Certified correlations of the spin-(1, ½, 1) Heisenberg double comb

Each cell n ∈ ℤ has spins aₙ, bₙ and cₙ of lengths 1, ½ and 1 (ħ = 1), and

H = Σₙ [bₙ·bₙ₊₁ + aₙ·bₙ + bₙ·cₙ].

Bound the mean of O = aₙ·bₙ, averaged over n, in every ground state, and then other correlations.

Bounds are rounded outwards (lower ones down, upper ones up). Widths come from the printed bounds.

The spectrum of O runs from −1 to 0.5. A matrix-product state of bond dimension χ = 48 has energy at most U = −1.6683 per cell. A ground state of H is a trial state for H + tΣₙO, so if that operator's energy is at least L(t), then t⟨O⟩ ≥ L(t) − U.

For t = 1, that operator is the sum of the translates of

K = b₁·b₂ + 1.75 a₁·b₁ + 0.25 a₂·b₂ + b₁·c₁.

The lowest sectors of K begin at −2.5463 for total spin 1, −2.466 for 2 and −2.217 for 3. So ⟨O⟩ ≥ (−2.547 + 1.6683)/1 ≥ −0.879.

For t = −1, take

K = b₁·b₂ + b₁·c₁.

The cluster also holds a₂, which this operator leaves free but the sectors count. For total spin 0, with b₁ + c₁ of length ½ or 3/2, the matrix is [[−13/12, √2/3], [√2/3, 1/12]]. The sectors of K begin at −1.25 for total spin 0, −1.25 for 1, −1.25 for 2 and 0.75 for 3. So ⟨O⟩ ≤ (−1.25 + 1.6683)/(−1) ≤ −0.418.

Averaged over translations, any state's density matrix on the consecutive sites a₁, b₁, c₁, a₂, b₂, c₂, a₃, b₃ (written a₁…b₃) has equal marginals on its first and last five spins. Minimizing the energy over all such matrices, at round values of t picked with hindsight from the optimization below, gives:

t | L(t) | ⟨O⟩
−1 | −1.171 | ≤ −0.497
−0.5 | −1.367 | ≤ −0.602
−0.2 | −1.5518 | ≤ −0.582
0.2 | −1.8396 | ≥ −0.857
0.5 | −2.078 | ≥ −0.820
1 | −2.503 | ≥ −0.835

With t optimized for each side, and shown rounded, the interval closes as follows. Each row rests on separate certificates, which are not printed. At infinite t, H drops out, which leaves a bound on O alone, such as an end of its spectrum. Widths are fractions of the operator's spectral range.

best cluster tried of each length, by L(0) | L(0) | best t (lower, upper) | ⟨O⟩ | width | time
b₁…b₂ | −2.165 | ∞, −1.0 | −1 to −0.418 | 39% | 0.06 s
a₁…b₂ | −1.75001 | 1.126, −0.616 | −0.875 to −0.457 | 28% | 0.1 s
a₁…c₂ | −1.75001 | 1.126, −0.6461 | −0.875 to −0.474 | 27% | 0.2 s
b₁…b₃ | −1.703 | 0.66, −0.47 | −0.837 to −0.589 | 17% | 0.4 s
a₁…b₃ | −1.691 | 0.50, −0.3746 | −0.819 to −0.609 | 14% | 1 s

Without any U, a₁…b₃ allows −1 to 0.5; with U = −1.24999 (χ = 1), −1 to −0.080; with U = −1.648 (χ = 2), −0.851 to −0.562; with U = −1.657 (χ = 4), −0.838 to −0.581; with U = −1.6655 (χ = 8), −0.824 to −0.601.

The same method bounds other means. The last two columns, from the density matrix that gives L(0) and from the trial state, are uncertified.

operator | spectral range | proved on a₁…b₃ | width | at L(0) | trial state
bₙ·bₙ₊₁ | 1 | −0.314 to −0.177 | 14% | −0.248 | −0.221
aₙ·bₙ | 1.5 | −0.819 to −0.609 | 14% | −0.721 | −0.724
cₙ·aₙ₊₁ | 3 | −1.489 to −0.886 | 20% | −1.223 | −1.076
(cₙ·aₙ₊₁)² | 3 | 1.827 to 2.674 | 28% | 2.247 | 2.073
aₙ·cₙ | 3 | 0.902 to 1 | 3.3% | 0.999 | 1.000
bₙ·aₙ₊₁ | 1.5 | 0.368 to 0.492 | 8.3% | 0.455 | 0.413
aₙ·aₙ₊₁ | 3 | −1.347 to −0.844 | 17% | −1.227 | −1.075
cₙ·aₙ₊₂ | 3 | 0.367 to 0.995 | 21% | 0.952 | 0.794
aₙ·cₙ₊₁ | 3 | −1.466 to −0.882 | 19% | −1.218 | −1.075

These averages over n have consequences. The spins aₙ and bₙ are entangled for at least some n, as −0.609 < −0.5, the limit for separable states.